How much do the electrons of Bk⁵⁰⁺ repel?

Bk⁵⁰⁺ (silver-like berkelium) has 47 electrons and a fixed nucleus, with H = Σᵢ(−½∇ᵢ² − 97/rᵢ) + W (continuum, nonrelativistic, atomic units), where W sums 1/rᵢⱼ over 1081 pairs. Bound ⟨W⟩ and ⟨Σ1/rᵢ⟩ in an exact ground state, of energy E.

Bounds are rounded outwards (lower ones down, upper ones up). The gap and percentages come from the printed numbers.

The Hartree–Fock determinant [Kr] 4d¹⁰ 4f ²F° gives E ≤ −27412. So for any number t, a lower bound L on H + tW gives, in the ground state, t⟨W⟩ ≥ L − E ≥ L + 27412. Smearing the 47 electrons to Gaussians of width s lowers their repulsion, and their difference from a screening charge (charges q shaped like exp(−r²/a²)) has a positive Coulomb energy. Dropping that square gives Onsager's inequality W ≥ Σᵢu(rᵢ) − D, with u(r) = maxₛ[Σq erf(r/√(a² + s²))/r − 1/(√(2π)s)] and D = ΣΣqq′/√(π(a² + a′²)). That leaves independent electrons, whose lowest levels we add up. At t = 0, (q, a) = (1.7, 0.015), (5.4, 0.041), (15.9, 0.1), (24.1, 0.26) gives D ≤ 5983.24 (the unrounded sum of self-energies near 76.9, 284, 1009, 891 and cross terms near 237, 302, 178, 896, 558, 1552). At a few radii, with one term for each Gaussian and the smeared electron's self-energy last, adding the terms as rounded:

r | best s | u(r) | screened charge 97 − ru
0.01 | 0.011 | 94 + 141 + 178 + 104 − 36 = 481 | 92.2
0.02 | 0.013 | 72 + 132 + 176 + 104 − 31 = 453 | 87.9
0.05 | 0.022 | 33.7 + 94.1 + 162.2 + 103.0 − 18.1 = 374.9 | 78.3
0.1 | 0.036 | 17.0 + 53.5 + 129.9 + 98.8 − 11.1 = 288.1 | 68.2
0.2 | 0.065 | 8.5 + 27.0 + 78.1 + 85.4 − 6.1 = 192.9 | 58.4
0.5 | 0.17 | 3.40 + 10.80 + 31.79 + 47.10 − 2.35 = 90.74 | 51.6

Lower bounds on the filled levels of −½∇² − 97/r + u are 1s² −4239.63, 2s² −822.52, 2p⁶ −801.73, 3s² −277.18, 3p⁶ −266.90, 3d¹⁰ −247.42, 4s² −126.82, 4p⁶ −121.97, 4d¹⁰ −113.03, 4f −101.60, so E ≥ −21782.00 − 5983.24 ≥ −27766. That gap, 354 or 1.3% of the upper bound's size, gets divided by t, so t can't be small, while a large t distorts the atom.

The ground state's kinetic energy is |E| (virial theorem), so rescaling it gives the sharper 2|E| − t⟨W⟩ ≤ 2√(|E||L|). As |E| − √(|E||L|) grows with |E| here, 27412 may stand for |E|. The table shows both versions.

t | L | ⟨W⟩, plain | ⟨W⟩, rescaled
−1 | −33814 | ≤ 6402 | ≤ 6067
−0.95 | −33484 | ≤ 6392 | ≤ 6073
−0.7 | −31876 | ≤ 6378 | ≤ 6137
−0.5 | −30643 | ≤ 6462 | ≤ 6283
−0.3 | −29456 | ≤ 6814 | ≤ 6691
−0.15 | −28597 | ≤ 7900 | ≤ 7817
0.15 | −26962 | ≥ 3000 | ≥ 3012
0.3 | −26187 | ≥ 4083 | ≥ 4130
0.5 | −25198 | ≥ 4428 | ≥ 4521
0.7 | −24264 | ≥ 4497 | ≥ 4634
1 | −22975 | ≥ 4437 | ≥ 4632
1.5 | −21195 | ≥ 4144 | ≥ 4410

At t = −1, the repulsion is gone, and L = −97²(2/2 + 8/8 + 18/18 + 19/32). Hence ⟨W⟩ ≤ 2(27412 − √(27412 × 33814))/(−1) ≤ 6067.

At t = 0.7, with u and D multiplied by 1.7, (q, a) = (1.7, 0.015), (6.1, 0.045), (16.7, 0.12), (22.1, 0.36) gives 1.7D ≤ 8360.67 (the unrounded sum of self-energies near 131, 561, 1576, 920 and cross terms near 419, 450, 200, 1525, 713, 1866) and, per electron, the lower bounds 1s² −3999.81, 2s² −643.17, 2p⁶ −612.20, 3s² −154.46, 3p⁶ −140.53, 3d¹⁰ −113.81, 4s² −45.41, 4p⁶ −40.04, 4d¹⁰ −30.35, 5s −19.10, so H + tW ≥ −15903.02 − 8360.67 ≥ −24264. Hence ⟨W⟩ ≥ 2(27412 − √(27412 × 24264))/0.7 ≥ 4634.

So 4634 ≤ ⟨W⟩ ≤ 6067, around the determinant's 5737. The width is 25% of that value and 4.0 times the energy gap, and rescaling removed 24% of the plain interval. The virial theorem also gives 97⟨Σ1/rᵢ⟩ = ⟨W⟩ + 2|E|, so ⟨Σ1/rᵢ⟩ is between (4634 + 54824)/97 ≥ 612 and (6067 + 55532)/97 ≤ 636. The determinant has 2 × 96.4 + 2 × 22.9 + 6 × 23.0 + 2 × 9.2 + 6 × 9.1 + 10 × 9.1 + 2 × 4.5 + 6 × 4.5 + 10 × 4.4 + 1 × 4.2 ≈ 625, subshell by subshell. The ratio of repulsion to nuclear attraction, ⟨W⟩/(⟨W⟩ + 2|E|), lies between 0.077 and 0.100.